Temple's bound with a proved gap for a 16-site piece of the square lattice in the Hubbard model

The sites, with one orbital each, lie on a square grid:

     1
     2
 3   4   5   6
 7   8   9  10  11
            12  13  14
                15  16

The 20 nearest-neighbour bonds are 1–2, 3–4–5–6, 7–8–9–10–11, 12–13–14, 15–16, 2–4, 3–7, 4–8, 5–9, 6–10, 10–12, 11–13, 13–15 and 14–16. The Hamiltonian is H = −t Σ hᵢⱼ + Σ εᵢnᵢ + U Σ nᵢ↑nᵢ↓, where hᵢⱼ = Σσ (c†ᵢσ cⱼσ + h.c.) hops along a bond. Here t = 1 and U = 3, so energies are in units of t. The site energy εᵢ is 3 on site 7, and 0 elsewhere.

With four electrons and total spin 0, this finite lattice model has 5,440 multiplets, with energies E₀ ≤ E₁ ≤ …. We bound E₀ from both sides, using only products of the Hamiltonian with vectors.

Bounds are rounded outwards: lower ones (including Temple's ρ) down, and upper ones (the mean energies) up. Differences and percentages come from the printed numbers.

Temple's inequality says that a state with mean energy m and variance σ² gives E₀ ≥ m − σ²/(ρ − m), provided that m < ρ ≤ E₁. It follows from ⟨(H − E₀)(H − ρ)⟩ ≥ 0. A Ritz value for E₁ is an upper bound, so it can't serve as ρ. But the repulsion is positive, so no level Eⱼ falls as U grows, and at U = 0 all are known. The one-electron levels are −2.7783, −2.3745, −1.7578, −1.0945, −0.8446, −0.5180, −0.0626, 0 (twice), 0.5113, 0.5647, 1.0878, 1.6610, 2.2252, 2.6696 and 3.7106. Listing their occupations from the lowest up, the free singlets begin:

level | occupations | energy
E₀ | 22 | −10.3056
E₁ | 211 | −9.6889
E₂ | 121 | −9.2851
E₃ | 202 | −9.0722
E₄ | 2101 | −9.0256
E₅ | 21001 | −8.7757

The free E₁ gives ρ = −9.689, but at U = 3 the best trial state has m = −9.621949, which is above it. So start from E₂ ≥ −9.286 and raise U in steps, with the start and the steps planned from the numerical low spectrum up to the final U. Eⱼ ≥ x means that at most j levels lie below x, so finding i of them in a window under x leaves at most j − i below the window, there and at all larger U. Residuals verify each value to 10⁻⁴ (0.03 s in all, without the planning).

U | known | eigenvalues found below that | conclusion
1.35 | E₂ ≥ −9.286 | −9.2905 | E₁ ≥ −9.291

So ρ = −9.291 is valid at U = 3. The trial states are Lanczos vectors grown from the free ground singlet, which has Σ⟨nᵢ↑nᵢ↓⟩ = 0.0001 + 0.0030 + 0.0033 + 0.0606 + 0.0340 + 0.0063 + 0.0002 + 0.0211 + 0.0281 + 0.0355 + 2×0.0158 + 0.0900 + 2×0.0129 + 0.0059 = 0.3455, and so m ≈ −10.3056 + 3×0.3455. The tridiagonal matrix begins with −9.27, −1.09, −0.21, 4.66, 0.61 on its diagonal and 1.58, 3.00, 5.62, 5.79 beside it. Lehmann's bound is Temple's for the vector of the same Krylov space that makes it highest. Widths are shares of the 0.353 that m gains in all.

Lanczos steps | m ≥ E₀ | σ² | ρ − m | Temple | width | Lehmann | width
0 | −9.269 | 2.49 | −0.022 | no bound | – | no bound | –
1 | −9.562 | 0.301 | 0.271 | −10.68 | 317% | −10.57 | 286%
2 | −9.598 | 0.134 | 0.307 | −10.04 | 125% | −9.90 | 86%
3 | −9.611 | 0.0403 | 0.320 | −9.74 | 37% | −9.698 | 25%
4 | −9.6169 | 0.0252 | 0.3259 | −9.695 | 22% | −9.657 | 11%
6 | −9.6208 | 0.00569 | 0.3298 | −9.639 | 5.2% | −9.6290 | 2.3%
8 | −9.62168 | 0.00122 | 0.33068 | −9.6254 | 1.1% | −9.6235 | 0.52%
10 | −9.621898 | 0.000254 | 0.330898 | −9.62267 | 0.22% | −9.62229 | 0.11%
12 | −9.621939 | 0.000057 | 0.330939 | −9.62212 | 0.051% | −9.622023 | 0.024%
15 | −9.621949 | 0.0000061 | 0.330949 | −9.621968 | 0.0054% | −9.621958 | 0.0025%

Taking E₀ ≈ −9.621949, after two steps the upper bound is off by 0.024 and Temple's by 0.42. The inequality allows the admixed states to sit at ρ, 0.331 above E₀, while their typical excitation energy σ²/(m − E₀) is 0.134/0.024 ≈ 5.6. The numerical E₁ ≈ −8.988 in place of ρ would narrow Temple's last bracket by a factor of 1.92. Temple's last bound is −9.621968, and Lehmann's best gives −9.621958 ≤ E₀ ≤ −9.621949. This singlet is nondegenerate, with the next at least 0.330949 higher.